Bose–Hubbard model on the stacked kagome lattice at fixed chemical potential: moment bootstrap

Each site of the infinite stacked kagome lattice (kagome layers directly above one another) holds any number of bosons, n = b†b. A site has 4 in-plane bonds and 2 interlayer bonds.
H = −Σ_in-plane (b_i†b_j + h.c.) − 0.1 Σ_interlayer (b_i†b_j + h.c.) + 20 Σ n_i(n_i − 1) − 2 Σ n_i.
Bound e, the lowest energy per site over all particle numbers.

Bounds and proved ranges are rounded outwards (lower ends down, upper ends up). Gaps come from the rounded bounds.

For a first lower bound, dropping (b_i − b_j)†(b_i − b_j) ≥ 0 from every bond leaves 20n(n − 1) − 6.2n on each site. For n = 0, 1, 2, … this convex function starts 0, −6.2, 27.6, 101.4, so e ≥ −6.2.

Trial states give the upper bounds −2.440 from a mean-field product with ⟨n⟩ = 0.73 and |⟨b⟩| = 0.52; −2.497 from a product of clusters of 3 sites.

The bootstrap works with the moments of a large periodic lattice's ground state, which stays a ground state when averaged over the space group, complex conjugation and the global phase. Let 1 be a neighbour of site 0 across an in-plane bond and 2 be a neighbour across an interlayer bond, and average over the choices. Then
e = −2⟨n⟩ + 20⟨b†²b²⟩ − 4⟨b₀†b₁⟩ − 0.2⟨b₀†b₂⟩.
Minimizing this under constraints that the ground state obeys gives a lower bound. For any operators O, the matrix ⟨O†O′⟩ is positive (positivity), and ⟨[H, O]⟩ = 0 (stationarity). As no O can lower the energy, the matrix G(O, O′) = ½⟨O†[H, O′] + O′†[H, O]⟩ is positive too (stability). For example,
G(b, b) = 2⟨n⟩ − 40⟨b†²b²⟩ + 4⟨b₀†b₁⟩ + 0.2⟨b₀†b₂⟩
G(b†, b†) = −2 + 78⟨n⟩ + 40⟨b†²b²⟩ − 4⟨b₀†b₁⟩ − 0.2⟨b₀†b₂⟩
G(n, n) = 4⟨b₀†b₁⟩ + 0.2⟨b₀†b₂⟩
G(b², b²) = −36⟨b†²b²⟩ − 80⟨b†³b³⟩ + 8⟨b₀†²b₀b₁⟩ + 0.4⟨b₀†²b₀b₂⟩
G(b†b², b†b²) = −38⟨b†²b²⟩ − 118⟨b†³b³⟩ − 40⟨b†⁴b⁴⟩ + 8⟨b₀†²b₀b₁⟩ + 0.4⟨b₀†²b₀b₂⟩ + 4⟨b₀†³b₀²b₁⟩ + 0.2⟨b₀†³b₀²b₂⟩
G(b†², b†²) = 72 + 624⟨n⟩ + 516⟨b†²b²⟩ + 80⟨b†³b³⟩ − 16⟨b₀†b₁⟩ − 0.8⟨b₀†b₂⟩ − 8⟨b₀†²b₀b₁⟩ − 0.4⟨b₀†²b₀b₂⟩
G(b, b†b²) = −38⟨b†²b²⟩ − 40⟨b†³b³⟩ + 4⟨b₀†²b₀b₁⟩ + 0.2⟨b₀†²b₀b₂⟩

The first rung is positivity for the operators 1, b₀², b₀³, and b, b† and n on site 0 and its 6 neighbours. Later rungs add stationarity and stability, which grow with the moments in use, and these groups of operators with their adjoints (not counting any that the first rung has):
hops (12 operators): b_i†b_j, n_j on bonds at site 0
far (36 operators): b within two steps
cubics (62 operators): b_i, n_i b_i, n_i b_j, b_i†b_j² on the hops' bonds
pairs (25 operators): b_i², b_i b_j there
quartics (37 operators): b_i†²b_i², b_i†²b_i b_j, n_i n_j there
integers: ⟨O†(n₀ − m)(n₀ − m − 1)O′⟩ is positive, for m = 0…3 and O of degree 2 or less
Each dual certificate is checked in interval arithmetic. Its residual is controlled by a priori bounds ⟨b†ᵏbᵏ⟩ ≤ 1.2, 0.18, 0.052, 0.016, … for k = 1, 2, …, which follow from G(bᵏ, bᵏ) ≥ 0.

Each row keeps the earlier constraints. Where there was a choice, the first column shows the gap that each candidate would leave, and the best was taken. Gaps to −2.497 are relative to the size of the best trial state's hopping energy, which is 1.23.
gap if added | added | moments | largest matrix | e ≥ | gap | seconds (other candidates excluded)
– | first rung | 15 | 8 | −6.201 | 301% | 0.03
– | stationarity and stability | 28 | 8 | −6.201 | 301% | 0.04
hops 106%, far 301%, cubics 26%, pairs 301%, quartics 301%, integers 298%* | cubics | 131 | 38 | −2.811 | 26% | 0.1
hops 25%, far 23%, pairs 24%, quartics 25%, integers 23% | far | 228 | 56 | −2.776 | 23% | 0.3
hops 22%, pairs 22%, quartics 22%, integers 20% | integers | 347 | 56 | −2.745 | 20% | 0.8
hops 20%, pairs 20%, quartics 19% | quartics | 419 | 56 | −2.733 | 19% | 0.7
hops 17%, pairs 19% | hops | 1500 | 57 | −2.702 | 17% | 14
– | pairs | 1500 | 57 | −2.701 | 17% | 13
The last rung has 132 stationarity equations. Its gap is 66% without stability, 20% without cubics, 20% without quartics, 19% without hops, 19% without far and still 17% without any one of integers, stationarity or pairs. An asterisk means that the solver stalled short of the optimum, and the entry is the best that was certified with those constraints or some of them.

Some optimal moments of the first and last rungs follow. They are uncertified, and quantities at an optimum use their unrounded values. Extremizing a moment on the last rung, with the energy held below the best trial state's, proves a range for it. A dash marks a first-rung moment that isn't in e, or a range that wasn't calculated.
moment | first rung | last rung | proved range
⟨n⟩ | 1.00 | 0.74 | 0.61 to 0.91
⟨b†²b²⟩ | 0.0000 | 0.0123 | 0.0068 to 0.0146
⟨b₀†b₁⟩ | 1.00 | 0.35 | 0.22 to 0.38
⟨b₀†b₂⟩ | 1.000 | 0.244 | –
⟨n₀n₁⟩ | – | 0.507 | –
⟨b†³b³⟩ | – | 0.0001 | –
At the last optimum, G(b, b†b²)² ≤ G(b, b) G(b†b², b†b²) reads 0.212² ≤ 2.45 × 0.0444. The density is strictly between 0 and 1, which excludes a Mott insulator of integer filling. Maximizing e under the same constraints, with no trial state, gives e ≤ −2.143. In all, −2.701 ≤ e ≤ −2.497. Fitted to the last rung's moments, the operator A ≈ b₀ + 6.3n₀b₀ − 0.49 Σ_in-plane b_j − 0.11 Σ_interlayer b_j + 0.18n₀ Σ_in-plane b_j + 0.093n₀ Σ_interlayer b_j − 0.41 Σ_in-plane n_j b_j − 0.24 Σ_interlayer n_j b_j has ⟨A†A⟩ = 0.00053 before rounding, against 0.74 for its first term alone, so its square is a nearly tight constraint.

With stationarity, stability, cubics, far and integers added, at other chemical potentials:
coefficient of Σ n | e ≥ | trial state's e | ⟨n⟩
−12 | −12.232 | −12.197 | 0.9925 to 1.0021
−22 | −22.237 | −22.197 | 0.9973 to 1.0043